Concavity in a coupling for Rydberg atoms with blockade on a graph of five sites and seven bonds

The bonds ⟨ij⟩ are 1–2, 1–3, 1–4, 2–3, 2–4, 3–4, 4–5. Each atom is 0 or 1 (excited, at energy δ), and bonded atoms are never both excited. Each allowed flip has amplitude −g. Bound the lowest eigenvalue E(δ) over the whole range given, and at its midpoint the ground-state mean O of dH/dδ, which is the number of excited sites.
  (a) g = 2; −3 ≤ δ ≤ 1
  (b) g = 2 on sites 4, 5 and 1 elsewhere; −5 ≤ δ ≤ −1
  (c) g = 1 on site 5 and 2 elsewhere; 0 ≤ δ ≤ 4
  (d) g = 1 on site 4 and 2 elsewhere; −2 ≤ δ ≤ 2

Bounds are rounded outwards (lower ones down, upper ones up). Percentages come from the rounded numbers as printed.

(a) No off-diagonal element is positive, so by Perron–Frobenius some ground state is nonnegative and has every symmetry. Up to the site permutations (1 2 3) and (1 2), the amplitudes (with their weights) are ψ₁ on 00000 (1), ψ₂ on 10000 (3), ψ₃ on 00010 (1), ψ₄ on 00001 (1), ψ₅ on 10001 (3). The weight w counts the configurations that share an amplitude. H is symmetric for the squared norm Σ wψ², and ⟨H⟩ = Σ wψ(Hψ)/Σ wψ². On the amplitudes, H acts as
  (Hψ)₁ = −6ψ₂ − 2ψ₃ − 2ψ₄
  (Hψ)₂ = −2ψ₁ + δψ₂ − 2ψ₅
  (Hψ)₃ = −2ψ₁ + δψ₃
  (Hψ)₄ = −2ψ₁ + δψ₄ − 6ψ₅
  (Hψ)₅ = −2ψ₂ − 2ψ₄ + 2δψ₅

For any positive ψ, the lowest level is a weighted average of the entry-by-entry ratios Hψ/ψ, as the overlap of ψ with that nonnegative ground state shows. So the least ratio is a lower bound (Barta). Barta's bound at the two ends:
  at δ = −3, ψ = (17, 14, 6, 31, 27) gives Hψ = (−158, −130, −52, −289, −252) and E ≥ −28/3 ≥ −9.34
  at δ = 1, ψ = (57, 26, 20, 39, 19) gives Hψ = (−274, −126, −94, −189, −92) and E ≥ −63/13 ≥ −4.85
A minimum of linear functions is concave, so in between E lies above the chord through these bounds: E ≥ −5.9725 + 1.1225δ.

The trial state (8, 5, 3, 9, 6) gives
  E ≤ [−432 − 420 − 48 − 468 − 504 + (75 + 9 + 81 + 216)δ]/(64 + 75 + 9 + 81 + 108) = (−1872 + 381δ)/337,
so −7.095 ≤ E(−1) ≤ −6.68. The midpoint's ground state is a trial state at both ends, so E(midpoint ± s) ≤ E(midpoint) ± sO. Thus (−4.85 + 6.68)/2 ≤ O ≤ (−6.68 + 9.34)/2, or 0.915 ≤ O ≤ 1.330. Numerically (uncertified) E(−1) ≈ −6.687 and O ≈ 1.132, so the range is 37% of |O|.

(b) Now
  (Hψ)₁ = −3ψ₂ − 2ψ₃ − 2ψ₄
  (Hψ)₂ = −ψ₁ + δψ₂ − 2ψ₅
  (Hψ)₃ = −2ψ₁ + δψ₃
  (Hψ)₄ = −2ψ₁ + δψ₄ − 3ψ₅
  (Hψ)₅ = −2ψ₂ − ψ₄ + 2δψ₅

Barta's bound at the two ends:
  at δ = −5, ψ = (9, 15, 3, 23, 42) gives Hψ = (−97, −168, −33, −259, −473) and E ≥ −473/42 ≥ −11.27
  at δ = −1, ψ = (30, 19, 15, 32, 23) gives Hψ = (−151, −95, −75, −161, −116) and E ≥ −116/23 ≥ −5.05
The chord gives E ≥ −3.495 + 1.555δ.

The trial state (7, 8, 3, 12, 15) gives
  E ≤ [−378 − 888 − 42 − 708 − 1260 + (192 + 9 + 144 + 1350)δ]/(49 + 192 + 9 + 144 + 675) = (−3276 + 1695δ)/1069,
so −8.160 ≤ E(−3) ≤ −7.82. The ends then give (−5.05 + 7.82)/2 ≤ O ≤ (−7.82 + 11.27)/2, or 1.385 ≤ O ≤ 1.725. Numerically E(−3) ≈ −7.823 and O ≈ 1.600, so the range is 21% of |O|.

(c) Now
  (Hψ)₁ = −6ψ₂ − 2ψ₃ − ψ₄
  (Hψ)₂ = −2ψ₁ + δψ₂ − ψ₅
  (Hψ)₃ = −2ψ₁ + δψ₃
  (Hψ)₄ = −ψ₁ + δψ₄ − 6ψ₅
  (Hψ)₅ = −ψ₂ − 2ψ₄ + 2δψ₅

Barta's bound at the two ends:
  at δ = 0, ψ = (58, 30, 25, 44, 25) gives Hψ = (−274, −141, −116, −208, −118) and E ≥ −52/11 ≥ −4.73
  at δ = 4, ψ = (42, 13, 13, 9, 3) gives Hψ = (−113, −35, −32, −24, −7) and E ≥ −35/13 ≥ −2.70
The chord gives E ≥ −4.73 + 0.5075δ.

The trial state (15, 6, 6, 5, 2) gives
  E ≤ [−795 − 576 − 180 − 135 − 96 + (108 + 36 + 25 + 24)δ]/(225 + 108 + 36 + 25 + 12) = (−1782 + 193δ)/406,
so −3.715 ≤ E(2) ≤ −3.43. The ends then give (−2.7 + 3.43)/2 ≤ O ≤ (−3.43 + 4.73)/2, or 0.365 ≤ O ≤ 0.650. Numerically E(2) ≈ −3.443 and O ≈ 0.475, so the range is 60% of |O|.

(d) Now
  (Hψ)₁ = −6ψ₂ − ψ₃ − 2ψ₄
  (Hψ)₂ = −2ψ₁ + δψ₂ − 2ψ₅
  (Hψ)₃ = −ψ₁ + δψ₃
  (Hψ)₄ = −2ψ₁ + δψ₄ − 6ψ₅
  (Hψ)₅ = −2ψ₂ − 2ψ₄ + 2δψ₅

Barta's bound at the two ends:
  at δ = −2, ψ = (33, 25, 6, 52, 40) gives Hψ = (−260, −196, −45, −410, −314) and E ≥ −205/26 ≥ −7.89
  at δ = 2, ψ = (56, 24, 10, 34, 15) gives Hψ = (−222, −94, −36, −134, −56) and E ≥ −111/28 ≥ −3.97
The chord gives E ≥ −5.93 + 0.98δ.

The trial state (12, 7, 2, 12, 7) gives
  E ≤ [−816 − 798 − 24 − 792 − 798 + (147 + 4 + 144 + 294)δ]/(144 + 147 + 4 + 144 + 147) = (−3228 + 589δ)/586,
so −5.930 ≤ E(0) ≤ −5.5. The ends then give (−3.97 + 5.5)/2 ≤ O ≤ (−5.5 + 7.89)/2, or 0.765 ≤ O ≤ 1.195. Numerically E(0) ≈ −5.510 and O ≈ 0.982, so the range is 44% of |O|.